Delsarte–Yudin bounds for 60 axes on ℝP² with the Riesz repulsion 1/r^(3/2)

N = 60 undirected axes in ℝ³ act as classical particles. Two at an angle θ have the distance r = sin θ. The energy E sums 1/r^(3/2) over all 1770 pairs, and E₀ is its minimum.

Bounds are rounded outwards (lower ones down, upper ones up). Gaps come from the printed bounds, and shares of the gap are rounded so that they add up.

With t = cos²θ, a pair has f(t) = 1/(1 − t)^(3/4). The zonal polynomials of ℝP² are P₁ = (3t − 1)/2, P₂ = (35t² − 30t + 3)/8, P₃ = (231t³ − 315t² + 105t − 5)/16, P₄ = (6435t⁴ − 12012t³ + 6930t² − 1260t + 35)/128, P₅ = (46189t⁵ − 109395t⁴ + 90090t³ − 30030t² + 3465t − 63)/256, … By the addition theorem, each structure factor S_k = 1 + (1/30) Σ_pairs P_k(t) is a sum of squares. For h = Σ c_k P_k,
E = 1800 c₀ − 30 h(1) + Σ_pairs (f − h) + 30 Σ_(k≥1) c_k S_k,
so E₀ ≥ 1800 c₀ − 30 h(1) if h ≤ f and c₁, c₂, … ≥ 0.

Where should h touch f? The uniform moments are ⟨t^j⟩ = 1/3, 1/5, 1/7, 1/9, 1/11, 1/13, 1/15, 1/17, 1/19, … If S₁ to S_m vanished, a particle's 59 partners would have Σ t^j = 60⟨t^j⟩ − 1 = 19, 11, 53/7, 17/3, 49/11, 47/13, 3, 43/17, 41/19, … up to j = m. Rule m, the Gauss or Radau quadrature for these sums, puts w partners at each root t of a polynomial. As f's derivatives are nonnegative, its Hermite interpolant there is an h ≤ f. Each has c_k ≥ 0, and proves E₀ ≥ 30 Σ w f. The last column is the rule's own 1 + Σ w P_(m+1)(t), which no real configuration can make negative. All entries are calculated from the unrounded t and w.
m | polynomial | t (w) | f(t) | lower bound | S_(m+1)
1 | 59t − 19 | 0.322 (59) | 1.338 | 2369 | −21
2 | t(19t − 11) | 0 (26.18), 11/19 (32.82) | 1.000, 1.913 | 2669 | −17
3 | 63t² − 52t + 5 | 1/9 (38.37), 5/7 (20.63) | 1.092, 2.559 | 2841 | −15
4 | t(105t² − 112t + 23) | 0 (16.7), 0.278 (28.12), 0.789 (14.19) | 1.000, 1.276, 3.213 | 2944 | −12
5 | 693t³ − 903t² + 287t − 13 | 0.054 (27.38), 0.416 (21.16), 0.833 (10.46) | 1.043, 1.497, 3.824 | 3006.9 | −10
6 | t(5577t³ − 8547t² + 3675t − 385) | 0 (12.16), 0.155 (22.24), 0.519 (16.4), 0.859 (8.21) | 1.000, 1.135, 1.730, 4.345 | 3042.6 | −8.4
7 | 1716t⁴ − 3003t³ + 1617t² − 273t + 7 | 0.031 (20.9), 0.255 (18.14), 0.590 (13.1), 0.874 (6.86) | 1.024, 1.247, 1.951, 4.729 | 3060.8 | −6.0
8 | t(2431t⁴ − 4719t³ + 3003t² − 693t + 42) | 0 (9.29), 0.093 (17.64), 0.334 (14.96), 0.633 (10.94), 0.881 (6.17) | 1.000, 1.076, 1.357, 2.120, 4.944 | 3068.23 | −2.5
9 | 46189t⁵ − 94809t⁴ + 66066t³ − 18018t² + 1617t − 21 | 0.016 (14.96), 0.139 (14.71), 0.369 (13.17), 0.646 (10.15), 0.883 (6.01) | 1.012, 1.119, 1.413, 2.179, 4.995 | 3069.57 | 4.6
At m = 10, the rule has a root outside (0, 1). Rule 9 has S₁₁ = 8.9, S₁₂ = −7.3, S₁₃ = 2.2, S₁₄ = −0.43, S₁₅ = 0.83.

For an explicit h of degree 4, round the nodes to 0, 0.3, 0.3, 0.8, 0.8 (doubled where h is tangent). Calculated unrounded and shown to 4 decimals, f's divided differences are
order 0: 1, 1.3067, 1.3067, 3.3437, 3.3437
order 1: 1.0223, 1.4, 4.074, 12.5389
order 2: 1.259, 5.3479, 16.9298
order 3: 5.1112, 23.1637
order 4: 22.5656
h = 1 + 1.0223t + 1.259t(t − 0.3) + 5.1112t(t − 0.3)² + 22.5656t(t − 0.3)²(t − 0.8)
= 1 − 0.5201t + 11.0547t² − 26.4807t³ + 22.5656t⁴
= 1.7619 + 2.4778 P₁ + 1.8475 P₂ + 1.0834 P₃ + 0.4489 P₄.
Here f − h = t(t − 0.3)²(t − 0.8)² f⁽⁵⁾(ξ)/120 ≥ 0, h(1) = 7.6195 and E₀ ≥ 2942.

Rule 9 violates S₁₂ ≥ 0. Linear programs go further, with h ≤ f proved in interval arithmetic.
degree | k > 9 held at S_k ≈ 0 | nearest shells t (w) with w ≥ 0.01, uncertified | lower bound | next S_k ≤ −0.002 (k ≤ 28) | seconds
12 | 12 | 0.382 (12.15), 0.649 (9.95), 0.883 (5.98) | 3069.72 | S₁₃ = −6.3 | 0.05
13 | 12, 13 | 0.419 (8.57), 0.653 (9.51), 0.883 (5.95) | 3069.91 | S₁₄ = −5.3 | 0.04
14 | 12, 13, 14 | 0.496 (4.8), 0.661 (8.57), 0.884 (5.9) | 3070.11 | S₁₅ = −4.2 | 0.06
15 | 12, 13, 14, 15 | 0.56 (4.98), 0.674 (6.84), 0.884 (5.86) | 3070.27 | S₁₆ = −2.8 | 0.05
28 | 12, 13, 14, 15, 16, 17, 24, 25, 26 | 0.593 (6.18), 0.688 (5), 0.884 (5.83) | 3070.35 | – | 0.08

The best of 1000 numerical descents has, numerically, the point group S6, 20 kinds of site and the Delaunay coordinations 5 (×6), 6 (×54), with t from 1×10⁻⁷ to 0.901. Its verified energy gives 3070.35 ≤ E₀ ≤ 3072.26. Random positions average 4641, so the correlation energy (the amount that the upper bound saves) is 1569. Relative to the correlation energy, the gap is 45% at degree 1, 26% at 2, 15% at 3, 8.2% at 4, 4.2% at 5, 1.9% at 6, 0.73% at 7, 0.26% at 8, 0.17% at 9, 0.16% at 12, 0.15% at 13, 0.14% at 14, 0.13% at 15 and 0.12% at 28.

Of the remaining gap of 1.91, Σ (f − h) supplies 40.8% (all shares are uncertified, and from unrounded values). Here the trial's pairs are assigned to the relaxed optimum's nearest shell in t, for the first 7 of 10:
r | partners, relaxed | partners, trial | share of gap
0.340 | 5.83 | 5.9 | 38.7%
0.559 | 5.00 | 5.4 | 1.5%
0.638 | 6.18 | 5.9 | 0.3%
0.789 | 9.08 | 9.3 | 0.3%
0.859 | 6.43 | 5.5 | under 0.1%
0.923 | 1.92 | 3.8 | under 0.1%
0.945 | 9.94 | 8.4 | under 0.1%
The S_k supply 59.2%, with 15.8% from those that the next table leaves out. Forbidding P_k at degree 28 adds the last column to the relative gap. A 0 means zero within the solvers' tolerance.
k | c_k | relaxed S_k | trial S_k | share of gap | loss
1 | 3.17 | 0 | 6.0×10⁻⁷ | under 0.1% | 75%
2 | 2.88 | 0 | 0.00055 | 2.5% | 39%
7 | 0.307 | 0 | 0.0058 | 2.8% | 1.5%
8 | 0.121 | 0 | 0.12 | 22.6% | 0.52%
9 | 0.0300 | 0 | 0.25 | 11.9% | 0.061%
10 | 0 | 6.8 | 6.5 | 0% | 0
11 | 0 | 1.9 | 1.3 | 0% | 0
12 | 0.00776 | 0 | 0.30 | 3.6% | 0.030%

No slack term can exceed the gap, so a ground state has every r ≥ 0.19 (by interval bounds on the last f − h; the trial's least is 0.314) and S₁ ≤ 1.91/(30c₁) ≤ 0.021.